Raising a lower bound for paired electrons, a few operators at a time: 10 electrons in 7 orbitals of the molecule CC(C)(N)S with its S–H14 bond stretched to 1.55 Å

The molecule C₃H₉NS (SMILES CC(C)(N)S, with its heavy atoms numbered from the left), with its S–H14 bond stretched from 1.33 to 1.55 Å. Bond lengths in Å: C2–S 1.92. We keep 10 electrons in 7 delocalized RHF/6-31G orbitals, named by their main parts, and freeze the other 40. Filled in the mean field: 1 = s(S) + σ(C2–S) + σ(S–H14), 2 = σ(C2–S) − σ(S–H14) − sp(N), 3 = s(S) − σ(S–H14) + sp(N), 4 = σ(C2–S) + sp(N), 5 = p(S). Empty: 6 = σ*(S–H14), 7 = σ*(C2–S).

We keep only the states in which every orbital is empty or holds a pair (seniority zero), so that each orbital is a pseudospin. Let b_p remove the pair from orbital p, and n_p = b_p†b_p. Operators on different orbitals commute, b_p b_p = 0 and b_p b_p† = 1 − n_p. Then H = Σ ε_p n_p + Σ_(p<q) [V_pq n_p n_q + K_pq (b_p†b_q + b_q†b_p)], where ε is the energy of a pair, V the repulsion of two pairs and K the exchange integral. It is defined by these rounded values, in millihartree, and any others are zero.
ε1 = −7750, ε2 = −6301, ε3 = −6308, ε4 = −5421, ε5 = −6453, ε6 = −5486, ε7 = −5462
V12 = 1290, V13 = 1432, V14 = 1055, V15 = 1607, V16 = 1542, V17 = 1499, V23 = 1164, V24 = 1117, V25 = 1226, V26 = 1214, V27 = 1358, V34 = 966, V35 = 1422, V36 = 1399, V37 = 1222, V45 = 997, V46 = 902, V47 = 1176, V56 = 1422, V57 = 1327, V67 = 1191
K12 = 76, K13 = 76, K14 = 38, K15 = 87, K16 = 52, K17 = 53, K23 = 50, K24 = 123, K25 = 13, K26 = 53, K27 = 68, K34 = 50, K35 = 26, K36 = 96, K37 = 23, K45 = 8, K46 = 9, K47 = 51, K56 = 17, K57 = 16, K67 = 19

E₀ is the lowest energy of this H for 5 pairs. Leaving out states can only raise the energy, so a lower bound for this H is not one for the whole active space. ⟨H⟩ is linear in the moments, the expectation values of normal-ordered products. As H is real, we can take the state to be real, so that a product and its adjoint have the same moment. Minimizing ⟨H⟩ over all values of the moments that meet a chosen set of necessary conditions is a semidefinite program, and gives a lower bound (the moment or sum-of-squares hierarchy, or bootstrap).

The conditions that we impose are:
- Products of occupations have the moments of some probability distribution over determinants with 5 pairs. Any other moment has the box bounds ±0.5.
- The square O†O has ⟨O†O⟩ ≥ 0 for every real combination O of the operators in a chosen basis, so that their moment matrix ⟨A†B⟩ is positive semidefinite. The basis can hold products of b, b† and n on up to two orbitals. The matrix has a block for each change in the number of pairs: b (with nb), b† (with nb†), b†b (with 1, n and nn), bb and b†b†. A moment enters the program when it first appears in H or in a condition, so a larger basis can bring new unknowns. So we test a candidate on the known part of its matrix, leaving out the operators whose products with it are new moments.

This H is small enough to diagonalize, so we do that first. To make a trial state, we take the main kets of the exact lowest state, and optimize and round their amplitudes. This trial state, which we don't normalize, gives an upper bound. Its kets list the orbitals that hold a pair.
ψ = 200|1 2 3 4 5⟩ − 20|1 2 4 5 6⟩ − 9|1 3 4 5 7⟩ − 7|1 3 4 5 6⟩ − 7|1 2 3 5 7⟩ − 5|2 3 4 5 7⟩ − 4|2 3 4 5 6⟩ − 3|1 2 3 4 6⟩ − 2|1 2 3 4 7⟩ − 2|1 2 4 5 7⟩
Its energy is U ≈ −19976.291, and its correlation energy, counted from its first ket, is 19.3. The orbitals hold 2.00, 1.99, 1.98, 2.00, 2.00, 0.02 and 0.01 electrons. By the gap we mean U minus the lower bound, and by a gain or loss a rise or fall of the lower bound. We also use E₀ to judge our progress and decide when to stop.

We start with an empty basis. The bound is then −20961.

At each step we look for single operators or small groups that would rule out the current minimizer, and shortlist them, mainly by cheap estimates that use ψ. We try each candidate by solving again, and keep the one that raises the bound most per operator. Those that we show or work through are picked afterwards: the winner, and a sample that favours large gains and violations. Choices are made before rounding, and ties or very near ties are broken arbitrarily. Gains, losses and computed bounds follow from the rounded gaps, so a very small gain or loss shows as zero. Moments, matrix entries, weights and other diagnostics are each rounded from unrounded values, so they can disagree in the last digits, or show as zero when small. Numbers are computed in floating point unless they are called proved. Proved bounds are rounded outwards, and the windows between them come from the printed numbers, as do percentages. By the minimizer we mean the optimal moments, taken near their analytic centre if they aren't unique.

In tables, O combines the new operators, and perhaps some already in the basis, so that its square has a negative average at the minimizer.

Step 1. The gap is 985. We try 13 candidates, and show 9.
The off-diagonal moments that lower the minimizer's energy most, relative to ψ, are ⟨b2†b4⟩ = −0.5 (0.00 in ψ; coefficient 246 in ⟨H⟩, counting every term with this moment), ⟨b1†b5⟩ = −0.5 (0.00 in ψ; coefficient 174 in ⟨H⟩) and ⟨b3†b6⟩ = −0.5 (−0.10 in ψ; coefficient 192 in ⟨H⟩).
add | O | ⟨O†O⟩ | in ψ | gain
b4†b2, n4 | b4†b2 + 0.4 n4 | −0.24 | 0.16 | 111
b1†, b2†, b3† | b1† + b2† + b3† | −3.0 | 0.03 | 202
b1†, b3†, b4† | b1† + b3† + b4† | −3.0 | 0.02 | 164
b1†, b3†, b5† | b1† + b3† + b5† | −3.0 | 0.02 | 189
b1†, b3†, b6† | b1† + b3† + 0.6 b6† | −1.8 | 0.23 | 213
b2†, b3†, b4† | b2† + b3† + b4† | −3.0 | 0.03 | 223
b2†, b3†, b5† | b2† + b3† + b5† | −3.0 | 0.03 | 89
b2†, b3†, b6† | b2† + b3† + 0.6 b6† | −1.8 | 0.22 | 187
b4†, n4b2† | b4† + n4b2† | −1.0 | 0.01 | 123
We keep b2†, b3† and b4†.

The dual solution is a certificate: it writes ⟨H⟩ as the bound plus nonnegative terms, such as weighted squares. A term's slack is its value in ψ, so the slacks add up to the gap and show where the bound, or ψ, falls short. In a tight certificate, an operator's square can therefore have a large weight only if the operator nearly annihilates ψ. A certificate's split into squares isn't unique, so squares that we quote in different places can come from different splits.

Step 2. The gap is 762. We try 23 candidates, and show 10.
Terms with most slack, taking at most one from each block: 174(0.5 + ⟨b1†b5⟩) has 87; 192(0.5 + ⟨b3†b6⟩) has 77.
The minimizer has ⟨b1†b2⟩ = −0.5 (0.00 in ψ; coefficient 152 in ⟨H⟩), ⟨n1⟩ = 1 and ⟨n2⟩ = 1. For O = b1† + b2†,
⟨O†O⟩ = [1 − ⟨n1⟩] + [1 − ⟨n2⟩] + 2⟨b1†b2⟩ = 0.00 + 0.00 − 1.00 = −1.00, against 0.01 in ψ.
Adding b1† would constrain ⟨b1†b3⟩, ⟨b1†b2⟩ and ⟨b1†b4⟩, whose box-bound terms have slack 76 + 76 + 38 = 190. It gains 190.
Other candidates:
add | O | ⟨O†O⟩ | in ψ | gain
1, b1†b5, b2†b1 | b1†b5 + b2†b1 + 0.7 | −0.91 | 0.50 | 159
b1, b3, b6 | b6 + 0.5 b1 + 0.5 b3 | −0.75 | 0.39 | 139
b1†, b5† | b1† + b2† + b5† | −3.0 | 0.01 | 324
b1†, b5†, b7† | b1† + b2† + b5† + 0.6 b7† | −4.4 | 0.28 | 528
b1†, b6†, b7† | b1† + b2† + 0.6 b6† + 0.6 b7† | −3.0 | 0.58 | 581
b5† | b2† + b5† | −1.0 | 0.01 | 47
b7† | b2† + b3† + 0.7 b7† | −0.91 | 0.43 | 137
n3b6† | b3† + 0.4 n3b6† | −0.24 | 0.089 | 86
n4b6† | b4† + 0.4 n4b6† | −0.24 | 0.16 | 9
We keep b1†, b6† and b7†. To see why b2† and b7† go together, note that b2†|1 3 4 5 7⟩ = b7†|1 2 3 4 5⟩. These kets have amplitudes −9 and 200 in ψ, so they cancel in b2† + 0.045 b7†. Its square averages to 0.0012 in ψ, against 0.0032 for b2† alone. The new certificate has b7† in the square of b2† + 0.78 b1† + 0.75 b4† + 0.1 b7† + …, with weight 650, and its cross terms with b7† supply all of the coefficient 136 of ⟨b2†b7⟩ in ⟨H⟩.

Step 3. The gap is 180.5. We try 19 candidates.
Off the diagonal, the energy is lowered most by ⟨b1†b5⟩ = −0.5 (0.00 in ψ; coefficient 174 in ⟨H⟩), ⟨b3†b5⟩ = −0.5 (0.00 in ψ; coefficient 52 in ⟨H⟩) and ⟨b6†b7⟩ = −0.5 (0.00 in ψ; coefficient 38 in ⟨H⟩).
As a check, we then solve for each operator not yet in block b†, with these gains: b5† → 166.8; n1b2† → 0.0; n2b1† → 0.0; n1b3† → 0.0; n3b1† → 0.0; n1b4† → 0.0; n4b1† → 0.0; n1b5† → 87.0; n5b1† → 0.0; n1b6† → 0.0; n6b1† → 0.0; n1b7† → 0.0; n7b1† → 0.0; n2b3† → 0.0; n3b2† → 0.0; n2b4† → 0.0; n4b2† → 0.0; n2b5† → 13.0; n5b2† → 0.0; n2b6† → 0.0; n6b2† → 0.0; n2b7† → 0.0; n7b2† → 0.0; n3b4† → 0.0; n4b3† → 0.0; n3b5† → 26.0; n5b3† → 0.0; n3b6† → 0.0; n6b3† → 0.0; n3b7† → 0.0; n7b3† → 0.0; n4b5† → 8.0; n5b4† → 0.0; n4b6† → 0.0; n6b4† → 0.0; n4b7† → 0.0; n7b4† → 0.0; n5b6† → 0.0; n6b5† → 16.6; n5b7† → 0.0; n7b5† → 15.7; n6b7† → 10.2; n7b6† → 11.4.
The best of these is also the best of our candidates. We keep b5†. Note that b5†|1 2 3 4 6⟩ = b6†|1 2 3 4 5⟩. These kets have amplitudes −3 and 200 in ψ, so they cancel in b5† + 0.015 b6†. Its square averages to 0.00010 in ψ, against 0.00032 for b5† alone. The new certificate has b5† in the square of b5† + 0.12 b1† + 0.04 b3† + 0.023 b6† + …, with weight 742, and its cross terms with b5† supply all of the coefficient 174 of ⟨b1†b5⟩ in ⟨H⟩.

Step 4. The gap is 13.69. We try 12 candidates, and show 6.
The minimizer has ⟨b6†b7⟩ = −0.5 (0.00 in ψ; coefficient 38 in ⟨H⟩), ⟨n6⟩ = 0.01, ⟨n7⟩ = 0.00 and ⟨n6n7⟩ = 0.00. For O = b6†b7 + 0.8 n6 + 0.3,
⟨O†O⟩ = [⟨n7⟩ − ⟨n6n7⟩] + 0.64⟨n6⟩ + 0.09 + 2.2⟨b6†b7⟩ + 0.48⟨n6⟩ = 0.00 + 0.01 + 0.09 − 1.10 + 0.00 = −1.00, against 0.11 in ψ.
Adding the constant, n6 and b6†b7 would constrain ⟨b6†b7⟩, whose box-bound term has slack 12.7. They gain 12.54.
Other candidates:
add | O | ⟨O†O⟩ | in ψ | gain
n6, b6†b7 | n6 + b6†b7 | −1.0 | 0.02 | 12.54
b6, b7 | b6 + b7 | −1.0 | 0.02 | 12.43
n6b7† | n6b7† + 0.4 b6† | −0.24 | 0.17 | 9.99
n6b7†, n7b6† | n6b7† + n7b6† | −1.0 | 0.02 | 12.56
n7b6† | n7b6† + 0.4 b7† | −0.24 | 0.17 | 11.23
We keep n7b6†.

If a square averages to −v at the minimizer, forcing it up to zero should raise the bound by about kv²/2, where k is its stiffness. A new operator often gains more than that, since it allows other squares too. One extra solve gives the stiffness of every square: 1/k = gᵀ(∇²Φ)⁻¹g, where g is the gradient of that average with respect to the independent moments, and Φ = −μ Σ log det is the interior-point solver's barrier, summed over the blocks and scalar inequalities, at the central path's point with μ = gap/200. These estimates can be a poor guide, so we leave them out at steps where box bounds account for much of the gap, and out of a step's table, or its set of worked examples, if that has an estimate far above the gap.

Step 5. The gap is 2.457. We try 18 candidates, and show 7.
Terms with most slack: the square of n7b6† + 0.83 b2† + 0.61 b3† + 0.44 b4† + … with weight 146 has 2.0.
The minimizer has ⟨b6†b7⟩ = −0.070 (0.00 in ψ; coefficient 38 in ⟨H⟩), ⟨n6⟩ = 0.011, ⟨n7⟩ = 0.006, ⟨n3n6⟩ = 0.001, ⟨n6n7⟩ = 0.001 and ⟨b3†b6⟩ = −0.096. For O = b3†b6 + b6†b7 + 0.2,
⟨O†O⟩ = [⟨n6⟩ − ⟨n3n6⟩] + [⟨n7⟩ − ⟨n6n7⟩] + 0.04 + 0.4⟨b3†b6⟩ + 0.4⟨b6†b7⟩ = 0.0100 + 0.0050 + 0.0400 − 0.0384 − 0.0280 = −0.0114, against 0.016 in ψ.
Adding the constant, b3†b6 and b6†b7 would give the enlarged matrix the lowest eigenvalue −0.0065, whose eigenvector's square has stiffness 100000, which suggests a gain of 2.1. They gain 1.206.
Other candidates:
add | lowest eigenvector of the enlarged matrix | eigenvalue −v | eigenvector's square in ψ | k | kv²/2 | gain
n6, b6†b7 | 0.7 b6†b7 + 0.7 n6 | −0.062 | 0.011 | 1300 | 2.5 | 1.311
b7†b6, n7 | 0.7 n7 + 0.7 b7†b6 | −0.062 | 0.011 | 1300 | 2.5 | 1.245
b6, b7 | 0.7 b7 + 0.7 b6 | −0.062 | 0.011 | 1300 | 2.5 | 1.202
n6b2† | 0.8 n6b2† − 0.5 n7b6† + 0.4 b2† + 0.05 b6† | −0.0033 | 0.0013 | 59000 | 0.32 | 0.402
n6b7† | 0.7 n7b6† + 0.7 n6b7† + 0.05 b6† + 0.04 b7† | −0.067 | 0.016 | 1100 | 2.5 | 1.329
b2†b7†, b6†b7† | b2†b7† + 0.04 b6†b7† | −0.0018 | 0.00005 | 300000 | 0.49 | 0.318
We keep n6b7†.

Step 6. The gap is 1.128. We try 22 candidates, and show 10.
Terms with most slack: the square of b2† + 0.84 b1† + 0.82 b3† + 0.44 b4† + … with weight 276 has 0.49; 289⟨n2n3n4n5n7⟩ has 0.18.
Off the diagonal, the energy is lowered most by ⟨b2†b7⟩ = −0.050 (−0.044 in ψ; coefficient 136 in ⟨H⟩), ⟨b1†b6⟩ = −0.024 (−0.020 in ψ; coefficient 104 in ⟨H⟩) and ⟨b2†b6⟩ = −0.038 (−0.034 in ψ; coefficient 106 in ⟨H⟩).
The minimizer has ⟨n6n7⟩ = 0.004 (0.000 in ψ). For A = b7†b6 and B = b7†b3,
⟨A†A⟩ = ⟨n6⟩ − ⟨n6n7⟩ = 0.0078
⟨A†B⟩ = ⟨b3†b6⟩ − ⟨n7b3†b6⟩ = −0.098, ⟨B†B⟩ = ⟨n3⟩ − ⟨n3n7⟩ = 0.99
So O = A + 0.1B has ⟨O†O⟩ = −0.0019, against 0.0018 in ψ.
Adding b7†b3 and b7†b6 would give eigenvalue −0.0019 and stiffness 47000, so we expect 0.085. They gain 0.075.
Other candidates:
add | eigenvector | −v | in ψ | k | kv²/2 | gain
b7†b3, b7†b6, n7 | 0.9 b7†b6 + 0.5 n7 + 0.1 b7†b3 | −0.0043 | 0.0040 | 66000 | 0.61 | 0.196
n2b1† | 0.8 n2b1† − 0.5 b2† + 0.4 b1† | −0.0014 | 0.00009 | 180000 | 0.18 | 0.056
n6b1† | 0.9 b1† − 0.5 n6b1† + … | −0.00044 | 0.000007 | 2800000 | 0.27 | 0.178
n7b1† | 0.9 b1† − 0.5 n7b1† + … | −0.00035 | 0.000017 | 2900000 | 0.18 | 0.079
n6b2† | 0.8 b2† − 0.5 n6b2† + 0.04 b7† + … | −0.0016 | 0.00003 | 360000 | 0.46 | 0.126
n7b2† | 0.8 b2† − 0.5 n7b2† + 0.03 b6† + … | −0.00091 | 0.000026 | 850000 | 0.35 | 0.128
n7b3† | 0.8 b3† − 0.5 n7b3† + 0.08 b6† + … | −0.0012 | 0.00005 | 130000 | 0.094 | 0.077
n7b5† | 0.9 b5† − 0.5 n7b5† + … | −0.00016 | 0.000007 | 1300000 | 0.017 | 0.010
b2†b6†, b6†b7† | b2†b6† + 0.05 b6†b7† | −0.0025 | 0.00003 | 140000 | 0.44 | 0.126
We keep n6b1†. Note that n6b1†|2 3 4 5 6⟩ = b6†|1 2 3 4 5⟩. These kets have amplitudes −4 and 200 in ψ, so they cancel in n6b1† + 0.02 b6†. Its square averages to 0.0000016 in ψ, against 0.00039 for n6b1† alone. The new certificate has n6b1† in the square of n6b1† − 0.54 b1† + 0.011 b6† + …, with weight 3600, and its cross terms with n6b1† supply 79 of the coefficient 104 of ⟨b1†b6⟩ in ⟨H⟩.

Step 7. The gap is 0.950. We try 20 candidates, and show 9.
(a) The minimizer has ⟨n2n6⟩ = 0.0072 (0.0105 in ψ), ⟨n2⟩ = 0.9960, ⟨n6⟩ = 0.0112, ⟨n7⟩ = 0.01, ⟨b2†b7⟩ = −0.050 and ⟨n6b2†b7⟩ = 0.000. For O = b2† − 0.7 n6b2† + 0.05 b7†,
⟨O†O⟩ = [1 − ⟨n2⟩] + 0.49[⟨n6⟩ − ⟨n2n6⟩] + 0.0025[1 − ⟨n7⟩] − 1.4[⟨n6⟩ − ⟨n2n6⟩] + 0.1⟨b2†b7⟩ − 0.07⟨n6b2†b7⟩ = 0.0040 + 0.0020 + 0.0025 − 0.0056 − 0.0050 + 0.0000 = −0.0021, against 0.00016 in ψ.
Adding n6b2† would bring in the new moments ⟨n6b2†b3⟩, ⟨n6b2†b4⟩ and ⟨n6b2†b5⟩, and give eigenvalue −0.0016 and stiffness 410000, so we expect 0.52. It gains 0.125.
(b) The minimizer has ⟨n7⟩ = 0.0058 (0.0040 in ψ) and ⟨n3n7⟩ = 0.0029 (0.0039 in ψ). For A = b3†b7† and B = b6†b7†,
⟨A†A⟩ = 1 − ⟨n3⟩ − ⟨n7⟩ + ⟨n3n7⟩ = 0.0072
⟨A†B⟩ = ⟨b3†b6⟩ − ⟨n7b3†b6⟩ = −0.098, ⟨B†B⟩ = 1 − ⟨n6⟩ − ⟨n7⟩ + ⟨n6n7⟩ = 0.99
So O = A + 0.1B has ⟨O†O⟩ = −0.0025, against 0 in ψ.
Adding b3†b7† and b6†b7† would give eigenvalue −0.0025 and stiffness 54000, so we expect 0.17. They gain 0.117.
(c) The minimizer has ⟨b6†b7⟩ = −0.004 (0.003 in ψ; coefficient 38 in ⟨H⟩) and ⟨n6n7⟩ = 0.004 (0.000 in ψ). For A = b7†b6, B = n7 and C = b7†b3,
⟨A†A⟩ = ⟨n6⟩ − ⟨n6n7⟩ = 0.0072
⟨A†B⟩ = ⟨b6†b7⟩ = −0.0036, ⟨B†B⟩ = ⟨n7⟩ = 0.006
⟨A†C⟩ = ⟨b3†b6⟩ − ⟨n7b3†b6⟩ = −0.098, ⟨B†C⟩ = ⟨b3†b7⟩ = −0.017, ⟨C†C⟩ = ⟨n3⟩ − ⟨n3n7⟩ = 0.99
So O = A + 0.5B + 0.1C has ⟨O†O⟩ = −0.0063, against 0.0050 in ψ.
Adding b7†b3, b7†b6 and n7 would give eigenvalue −0.0051 and stiffness 82000, so we expect 1.1, except that a gain can't exceed the gap. They gain 0.244.
Gains from other candidates: n7b1† → 0.078; n7b2† → 0.125; n6b3† and n7b3† → 0.205; n7b3† → 0.117; b1†b6† and b2†b6† → 0.125; b2†b6† and b6†b7† → 0.125.
We keep n6b2†. Note that n6b2†|1 3 4 5 6⟩ = b6†|1 2 3 4 5⟩. These kets have amplitudes −7 and 200 in ψ, so they cancel in n6b2† + 0.035 b6†. Its square averages to 0.000005 in ψ, against 0.0012 for n6b2† alone. The new certificate has n6b2† in the square of n6b2† − 0.51 b2† + 0.06 n6b1† + 0.019 b6† + …, with weight 2424, and its cross terms with n6b2† supply 94 of the coefficient 106 of ⟨b2†b6⟩ in ⟨H⟩.

Step 8. The gap is 0.825. We try 20 candidates, and show 8.
Terms with most slack: the square of b3† + 0.96 n6b1† + 0.87 n6b2† + 0.6 b4† + … with weight 171 has 0.45; 87⟨n1n3n4n5n6⟩ has 0.11.
Off the diagonal, the energy is lowered most by ⟨b2†b7⟩ = −0.048 (−0.044 in ψ; coefficient 136 in ⟨H⟩), ⟨b1†b6⟩ = −0.024 (−0.020 in ψ; coefficient 104 in ⟨H⟩), ⟨b6†b7⟩ = −0.006 (0.003 in ψ; coefficient 38 in ⟨H⟩) and ⟨b2†b6⟩ = −0.0377 (−0.0345 in ψ; coefficient 106 in ⟨H⟩).
The minimizer has ⟨n6n7⟩ = 0.0015 (0.0000 in ψ) and ⟨n7⟩ = 0.0055 (0.0040 in ψ). For A = b2†, B = n6b2†, C = n7b2† and D = b6†,
⟨A†A⟩ = 1 − ⟨n2⟩ = 0.0038
⟨A†B⟩ = ⟨n6⟩ − ⟨n2n6⟩ = 0.0015, ⟨B†B⟩ = ⟨n6⟩ − ⟨n2n6⟩ = 0.0015
⟨A†C⟩ = ⟨n7⟩ − ⟨n2n7⟩ = 0.0038, ⟨B†C⟩ = ⟨n6n7⟩ − ⟨n2n6n7⟩ = 0.0015, ⟨C†C⟩ = ⟨n7⟩ − ⟨n2n7⟩ = 0.0038
⟨A†D⟩ = ⟨b2†b6⟩ = −0.038, ⟨B†D⟩ = ⟨b2†b6⟩ = −0.038, ⟨C†D⟩ = ⟨n7b2†b6⟩ = 0.000, ⟨D†D⟩ = 1 − ⟨n6⟩ = 0.99
So O = A + B − C + 0.1D has ⟨O†O⟩ = −0.0038, against 0.00093 in ψ.
Adding n7b2† would bring in 5 new moments, and give eigenvalue −0.0015 and stiffness 350000, so we expect 0.39. It gains 0.151.
Other candidates:
add | eigenvector | −v | in ψ | k | kv²/2 | gain
b7†b2, b7†b6, n7 | 0.8 n7 + 0.6 b7†b6 + 0.06 b7†b2 | −0.0027 | 0.0066 | 73000 | 0.27 | 0.073
b7†b3, b7†b6, n7 | 0.8 b7†b6 + 0.6 n7 + 0.09 b7†b3 | −0.0058 | 0.0046 | 65000 | 1.1 | 0.182
b3, b6, b7 | 0.8 b6 + 0.6 b7 + 0.09 b3 | −0.0049 | 0.0048 | 44000 | 0.53 | 0.129
n2b1† | 0.7 n2b1† − 0.4 b2† + 0.4 n6b1† + 0.3 b1† + … | −0.00080 | 0.000045 | 130000 | 0.042 | 0.013
n7b1† | 0.6 b1† + 0.6 n6b1† − 0.6 n7b1† + 0.03 b6† + … | −0.00057 | 0.000027 | 1200000 | 0.19 | 0.078
n6b5† | 0.9 b5† − 0.5 n6b5† + … | −0.00018 | 0.000039 | 3100000 | 0.050 | 0.054
b2†b7†, b6†b7† | b2†b7† + 0.04 b6†b7† | −0.0015 | 0.00001 | 350000 | 0.39 | 0.151
We keep n7b2†. The new certificate has n7b2† in the square of b2† − n7b2† − 0.47 n6b2† − 0.04 n7b6† + …, with weight 2420.

Step 9. The gap is 0.674. We try 17 candidates.
As a check, we then solve for each operator not yet in block b†, with these gains: n1b2† → 0.000; n2b1† → 0.000; n1b3† → 0.000; n3b1† → 0.000; n1b4† → 0.061; n4b1† → 0.000; n1b5† → 0.000; n5b1† → 0.000; n1b6† → 0.000; n1b7† → 0.000; n7b1† → 0.064; n2b3† → 0.000; n3b2† → 0.000; n2b4† → 0.000; n4b2† → 0.000; n2b5† → 0.000; n5b2† → 0.000; n2b6† → 0.008; n2b7† → 0.001; n3b4† → 0.000; n4b3† → 0.000; n3b5† → 0.000; n5b3† → 0.000; n3b6† → 0.000; n6b3† → 0.068; n3b7† → 0.010; n7b3† → 0.020; n4b5† → 0.002; n5b4† → 0.000; n4b6† → 0.001; n6b4† → 0.066; n4b7† → 0.000; n7b4† → 0.000; n5b6† → 0.000; n6b5† → 0.044; n5b7† → 0.000; n7b5† → 0.002.
The best of these is also the best of our candidates. We keep n6b3†.

Step 10. The gap is 0.606. We try 16 candidates, and show 9.
(a) The minimizer has ⟨n7⟩ = 0.00433 (0.00401 in ψ) and ⟨b1†b6⟩ = −0.023 (−0.020 in ψ; coefficient 104 in ⟨H⟩). For A = b1†, B = n7b1† and C = b6†,
⟨A†A⟩ = 1 − ⟨n1⟩ = 0.00108
⟨A†B⟩ = ⟨n7⟩ − ⟨n1n7⟩ = 0.00108, ⟨B†B⟩ = ⟨n7⟩ − ⟨n1n7⟩ = 0.00108
⟨A†C⟩ = ⟨b1†b6⟩ = −0.023, ⟨B†C⟩ = ⟨n7b1†b6⟩ = 0.000, ⟨C†C⟩ = 1 − ⟨n6⟩ = 0.99
So O = A − 0.8B + 0.02C has ⟨O†O⟩ = −0.00048, against 0.000026 in ψ.
Adding n7b1† would bring in 4 new moments, and give eigenvalue −0.00056 and stiffness 1200000, so we expect 0.19. It gains 0.065.
(b) The minimizer has ⟨n4n6⟩ = 0.0111 (0.0117 in ψ) and ⟨n6⟩ = 0.0121 (0.0117 in ψ). For A = b4†, B = n6b4† and C = b7†,
⟨A†A⟩ = 1 − ⟨n4⟩ = 0.0013
⟨A†B⟩ = ⟨n6⟩ − ⟨n4n6⟩ = 0.00106, ⟨B†B⟩ = ⟨n6⟩ − ⟨n4n6⟩ = 0.0011
⟨A†C⟩ = ⟨b4†b7⟩ = −0.036, ⟨B†C⟩ = ⟨n6b4†b7⟩ = 0.000, ⟨C†C⟩ = 1 − ⟨n7⟩ = 1.00
So O = A − 0.6B + 0.04C has ⟨O†O⟩ = −0.00086, against 0.000043 in ψ.
Adding n6b4† would bring in the new moments ⟨n6n7b2†b4⟩ and ⟨n6b4†b5⟩, and give eigenvalue −0.00064 and stiffness 280000, so we expect 0.057. It gains 0.068.
(c) The minimizer has ⟨n7⟩ = 0.00433 (0.00401 in ψ). For A = b1†b7† and B = b2†b7†,
⟨A†A⟩ = 1 − ⟨n1⟩ − ⟨n7⟩ + ⟨n1n7⟩ = 0
⟨A†B⟩ = ⟨b1†b2⟩ − ⟨n7b1†b2⟩ = 0.00084, ⟨B†B⟩ = 1 − ⟨n2⟩ − ⟨n7⟩ + ⟨n2n7⟩ = 0.0013
So O = A − 0.5B has ⟨O†O⟩ = −0.00052, against 0.000006 in ψ.
Adding b1†b7† and b2†b7† would give eigenvalue −0.00042 and stiffness 2700000, so we expect 0.24. They gain 0.065.
Gains from other candidates: b6†b2, n6 and b6†b7 → 0.112; b6†b3, n6 and b6†b7 → 0.115; b3, b6 and b7 → 0.102; n1b4† → 0.062; n6b4† and n7b4† → 0.068; n7b5† → 0.003.
We keep n6b4†.

Step 11. The gap is 0.538. We try 15 candidates, and show 9.
(a) The minimizer has ⟨b6†b7⟩ = −0.0072 (0.003 in ψ; coefficient 38 in ⟨H⟩), ⟨n2⟩ = 1.00, ⟨n6⟩ = 0.012, ⟨n7⟩ = 0.0043, ⟨b2†b6⟩ = −0.035 and ⟨b2†b7⟩ = −0.048. For O = b7 + 0.6 b6 + 0.07 b2,
⟨O†O⟩ = ⟨n7⟩ + 0.36⟨n6⟩ + 0.0049⟨n2⟩ + 1.2⟨b6†b7⟩ + 0.14⟨b2†b7⟩ + 0.084⟨b2†b6⟩ = 0.0043 + 0.0043 + 0.0049 − 0.0086 − 0.0067 − 0.0029 = −0.0047, against 0.0078 in ψ.
Adding b2, b6 and b7 would give eigenvalue −0.0035 and stiffness 92000, so we expect 0.56, except that a gain can't exceed the gap. They gain 0.103.
(b) The minimizer has ⟨n5n7⟩ = 0.0043 (0.0039 in ψ) and ⟨b5†b7⟩ = −0.016 (−0.010 in ψ; coefficient 32 in ⟨H⟩). For A = b5†b7 and B = 1,
⟨A†A⟩ = ⟨n7⟩ − ⟨n5n7⟩ = 0
⟨A†B⟩ = ⟨b5†b7⟩ = −0.0162, ⟨B†B⟩ = 1
So O = A + 0.02B has ⟨O†O⟩ = −0.00025, against 0.00010 in ψ.
Adding the constant and b5†b7 would give eigenvalue −0.00026 and stiffness 1000000, so we expect 0.034. They gain 0.025.
(c) The minimizer has ⟨n3⟩ = 0.99, ⟨b3†b6⟩ = −0.099 and ⟨b3†b7⟩ = −0.013. For O = b6 + 0.9 b7 + 0.1 b3,
⟨O†O⟩ = ⟨n6⟩ + 0.81⟨n7⟩ + 0.01⟨n3⟩ + 1.8⟨b6†b7⟩ + 0.2⟨b3†b6⟩ + 0.18⟨b3†b7⟩ = 0.0120 + 0.0035 + 0.0099 − 0.0130 − 0.0198 − 0.0023 = −0.0097, against 0.0091 in ψ.
Adding b3, b6 and b7 would give eigenvalue −0.0053 and stiffness 69000, so we expect 1.0, except that a gain can't exceed the gap. They gain 0.132.
Gains from other candidates: n6b5† → 0.042; n7b5† → 0.025; b2b6, b3b6 and b6b7 → 0.009; b1†b6† and b5†b6† → 0.042; b3†b6† and b5†b6† → 0.042; b4†b6† and b5†b6† → 0.042.
We keep b3, b6 and b7. Note that b6|1 2 4 5 6⟩ = b3|1 2 3 4 5⟩. These kets have amplitudes −20 and 200 in ψ, so they cancel in b6 + 0.1 b3. Its square averages to 0.0019 in ψ, against 0.012 for b6 alone. The new certificate has b3 in the square of b6 + 0.75 b7 + 0.11 b3, with weight 17.

Step 12. The gap is 0.406. We try 22 candidates, and show 8.
Slack in each block or other part of the certificate, leaving out any that rounds to zero: determinants 0.022, b 0.123, b† 0.261.
Terms with most slack: the square of n6b2† + 0.95 n6b1† + 0.93 n7b2† − 0.85 b2† + … with weight 423 has 0.18; the square of b6 + 0.75 b7 + 0.11 b3 with weight 17 has 0.12.
(a) The minimizer has ⟨b6†b7⟩ = −0.0019 (0.003 in ψ; coefficient 38 in ⟨H⟩), ⟨n2⟩ = 1.00, ⟨n3⟩ = 0.99, ⟨n6⟩ = 0.0120, ⟨n7⟩ = 0.0043, ⟨b2†b3⟩ = 0.00, ⟨b2†b6⟩ = −0.036, ⟨b2†b7⟩ = −0.048, ⟨b3†b6⟩ = −0.098 and ⟨b3†b7⟩ = −0.012. For O = b6 + 0.9 b7 + 0.1 b2 + 0.1 b3,
⟨O†O⟩ = ⟨n6⟩ + 0.81⟨n7⟩ + 0.01⟨n2⟩ + 0.01⟨n3⟩ + 1.8⟨b6†b7⟩ + 0.2⟨b2†b6⟩ + 0.2⟨b3†b6⟩ + 0.18⟨b2†b7⟩ + 0.18⟨b3†b7⟩ + 0.02⟨b2†b3⟩ = 0.0354 (diagonal) − 0.0410 (cross terms) = −0.0056, against 0.0043 in ψ.
Adding b2 would give eigenvalue −0.0033 and stiffness 110000, so we expect 0.60, except that a gain can't exceed the gap. It gains 0.084.
(b) The minimizer has ⟨n5n7⟩ = 0.0043 (0.0039 in ψ) and ⟨b5†b7⟩ = −0.017 (−0.010 in ψ; coefficient 32 in ⟨H⟩). For A = n7b5† and B = b7†,
⟨A†A⟩ = ⟨n7⟩ − ⟨n5n7⟩ = 0
⟨A†B⟩ = ⟨b5†b7⟩ = −0.0165, ⟨B†B⟩ = 1 − ⟨n7⟩ = 1.00
So O = A + 0.02B has ⟨O†O⟩ = −0.00026, against 0.00010 in ψ.
Adding n7b5† would bring in 7 new moments, and give eigenvalue −0.00045 and stiffness 370000, so we expect 0.037. It gains 0.025.
Gains from other candidates: n5 and b5†b7 → 0.025; b7†b5, n7 and n5n7 → 0.025; b1 → 0.025; b5 → 0.012; b1†b6† and b5†b6† → 0.047; b3†b6† and b5†b6† → 0.047.
We keep b2.

Step 13. The gap is 0.322. We try 21 candidates, and show 9.
(a) The minimizer has ⟨n5n7⟩ = 0.00422 (0.00391 in ψ) and ⟨b5†b7⟩ = −0.017 (−0.010 in ψ; coefficient 32 in ⟨H⟩). For A = b5†b7 and B = n5,
⟨A†A⟩ = ⟨n7⟩ − ⟨n5n7⟩ = 0
⟨A†B⟩ = ⟨b5†b7⟩ = −0.0166, ⟨B†B⟩ = ⟨n5⟩ = 1.00
So O = A + 0.02B has ⟨O†O⟩ = −0.00026, against 0.00010 in ψ.
Adding n5 and b5†b7 would give eigenvalue −0.00028 and stiffness 1000000, so we expect 0.039. They gain 0.026.
(b) The minimizer has ⟨n6⟩ = 0.01194 (0.01166 in ψ). For A = b5†b6† and B = b3†b6†,
⟨A†A⟩ = 1 − ⟨n5⟩ − ⟨n6⟩ + ⟨n5n6⟩ = 0
⟨A†B⟩ = ⟨b3†b5⟩ − ⟨n6b3†b5⟩ = 0.00021, ⟨B†B⟩ = 1 − ⟨n3⟩ − ⟨n6⟩ + ⟨n3n6⟩ = 0.00016
So O = A − 0.7B has ⟨O†O⟩ = −0.00022, against 0.000009 in ψ.
Adding b3†b6† and b5†b6† would give eigenvalue −0.00014 and stiffness 8000000, so we expect 0.078. They gain 0.048.
(c) The minimizer has ⟨b5†b7⟩ = −0.017 (−0.010 in ψ; coefficient 32 in ⟨H⟩) and ⟨n6⟩ = 0.01194 (0.01166 in ψ). For A = b5†, B = n6b5† and C = b7†,
⟨A†A⟩ = 1 − ⟨n5⟩ = 0.00052
⟨A†B⟩ = ⟨n6⟩ − ⟨n5n6⟩ = 0.00052, ⟨B†B⟩ = ⟨n6⟩ − ⟨n5n6⟩ = 0.00052
⟨A†C⟩ = ⟨b5†b7⟩ = −0.0166, ⟨B†C⟩ = ⟨n6b5†b7⟩ = −0.0002, ⟨C†C⟩ = 1 − ⟨n7⟩ = 1.00
So O = A − 0.8B + 0.02C has ⟨O†O⟩ = −0.00024, against 0.00011 in ψ.
Adding n6b5† would bring in the new moment ⟨n6n7b2†b5⟩, and give eigenvalue −0.00017 and stiffness 3500000, so we expect 0.051. It gains 0.048.
Gains from other candidates: b1 → 0.025; b4 → 0.014; n6b2 → 0.001; n6b4 and n6b7 → 0.001; n2b1† → 0.005; n7b5† → 0.026.
We keep n6b5†.

With 19 operators added, the bound is −19976.565 and the gap is 0.274. We stop here, because little is left to gain in this way.

Gains from completing one block: b†b → 0.083; b → 0.082; b† → 0.027; bb → 0.000; b†b† → 0.008.
Putting every allowed operator into the basis would leave a gap of 0.191.

To see which of the first 12 choices still matter, we take each out of the final basis in turn:
operators | gain when added | loss if removed now
b2†, b3†, b4† | 223 | 509
b1†, b6†, b7† | 581 | 476
b5† | 166.8 | 150.0
n7b6† | 11.23 | 0.153
n6b7† | 1.329 | 0.589
n6b1† | 0.178 | 0.099
n6b2† | 0.125 | 0.277
n7b2† | 0.151 | 0.153
n6b3† | 0.068 | 0.065
n6b4† | 0.068 | 0.086
b3, b6, b7 | 0.132 | 0.222
b2 | 0.084 | 0.085

A cheaper search takes the candidate with the highest score per operator at each step, without trying the others. Let −v be the lowest eigenvalue that the candidate's block would have at the minimizer, and s the average in ψ of that eigenvector's square. From the same start, each score picks up to 13 operators, and stops sooner if it finds no candidate that fits. These are its picks, and the gap after each:
By the violation v: b1†, b2† and b3† → 783; b4† → 572; b5† → 438; b6† → 223.8; b7† → 13.69; n6b7† and n7b6† → 1.128; n6b2† → 1.002; b7†b3, b7†b6 and n7 → 0.847.
By the relative violation v/(v + s): b4† and b5† → 977; n5b1† → 890; b1† → 852; n5b2† → 839; b2† → 640; b3† → 438; b6† → 223.7; n2b1† → 223.7; b7† → 13.69; n5b4† → 13.69; n5b7† → 13.68; n7b5† → 13.68.
By their product v²/(v + s): b1†, b3† and b4† → 821; b5† → 700; b2† → 438; b6† → 223.8; b7† → 13.69; n6b7† and n7b6† → 1.128; n6b2† → 1.002; n7b2† → 0.831; n6b4† → 0.691; n7b1† → 0.670.
The search above left 0.606 after 13 operators.

For a proof in whole numbers, we take the conditions that we chose, and leave out operators or split blocks wherever that loses little. We then search for whole numbers near their sum-of-squares certificate for 40⟨H⟩, by lattice reduction and simulated annealing. Each Gram matrix Z below is given by its lower triangle. It is positive semidefinite, since in Gaussian elimination no pivot is negative, and a zero pivot has only zeros beside it, and so Σ Z_AB ⟨A†B⟩ ≥ 0.

b6: 1047
b7: 506 247
b3: 112 54 12
b2: 56 27 6 3
Pivots: 1047, 2.5, 0.01, 0

n6b1†: 151580
b2†: −3093 140839
n6b2†: 6104 −90835 91555
n6b4†: 3041 −4916 9853 90603
n7b2†: 0 −90283 40430 0 90361
n6b3†: 6087 −1955 3933 3968 0 84969
b1†: −79471 3040 −3011 −1555 0 −3022 79437
n6b5†: 6968 −511 1054 617 0 2047 −3478 69953
b4†: −1486 4920 −4937 −49076 0 −1917 1520 −336 49191
b3†: −3065 1994 −1978 −2051 0 −48787 3040 −998 2000 48742
b5†: −3490 520 −543 −281 0 −1049 3480 −39652 320 1040 39636
n6b7†: 4182 −4917 5214 3944 2376 1675 −2060 1236 −1891 −817 −588 555
b6†: 2063 1763 301 360 −1765 3728 17 671 0 0 9 151 499
b7†: −2122 2661 −2673 −2053 32 −858 2120 −648 2040 866 640 −254 0 269
n7b6†: −8 −3407 1851 0 3321 0 8 7 0 0 −7 106 −55 −3 132
Pivots: 151580, 140776, 32859, 89048, 22875, 84387, 37621, 69586, 22197, 20571, 17065, 1.3, 0.03, 0.01, 5.5

Subtract the averages of all these from 40⟨H⟩. For example, these coefficients of 40⟨H⟩ split as follows:
⟨b1†b6⟩: 4160 = 4160 (b†)
⟨b1†b7⟩: 4240 = 4240 (b†)
⟨b2†b6⟩: 4240 = 112 (b) + 4128 (b†)
⟨b2†b7⟩: 5440 = 54 (b) + 5386 (b†)
⟨b3†b6⟩: 7680 = 224 (b) + 7456 (b†)
⟨b4†b7⟩: 4080 = 4080 (b†)
The part of the remainder that has only occupations is −358613 − 230563⟨n1⟩ − 111204⟨n2⟩ − 203590⟨n3⟩ − 167649⟨n4⟩ − 218484⟨n5⟩ − 93053⟨n6⟩ − 128275⟨n7⟩ + 51600⟨n1n2⟩ + 57280⟨n1n3⟩ + 42200⟨n1n4⟩ + 64280⟨n1n5⟩ + 54318⟨n1n6⟩ + 59960⟨n1n7⟩ + 46560⟨n2n3⟩ + 44680⟨n2n4⟩ + 49040⟨n2n5⟩ − 41555⟨n2n6⟩ − 35885⟨n2n7⟩ + 38640⟨n3n4⟩ + 56880⟨n3n5⟩ + 43355⟨n3n6⟩ + 48880⟨n3n7⟩ + 39880⟨n4n5⟩ + 28531⟨n4n6⟩ + 47040⟨n4n7⟩ + 47529⟨n5n6⟩ + 53080⟨n5n7⟩ − 33151⟨n6n7⟩ + 80860⟨n2n6n7⟩.
Its lowest values on determinants are −799063 on n1n2n3n4n5, −799063 on n1n2n3n4n6, −799063 on n1n2n4n5n6, −799059 on n1n3n4n5n6, −799054 on n1n2n3n5n7 and −799054 on n1n3n4n5n7.
Every other moment cancels.
So E₀ ≥ −799063/40. The computed bound was −19976.565, so this shorter proof gives up 0.010.

With the trial state, we have proved −19976.575 ≤ E₀ ≤ −19976.290, a window of 0.285, or 1.5% of ψ's correlation energy. Our earlier diagonalization gave E₀ ≈ −19976.482, so the lower bound is off by 0.093 and the upper by 0.192.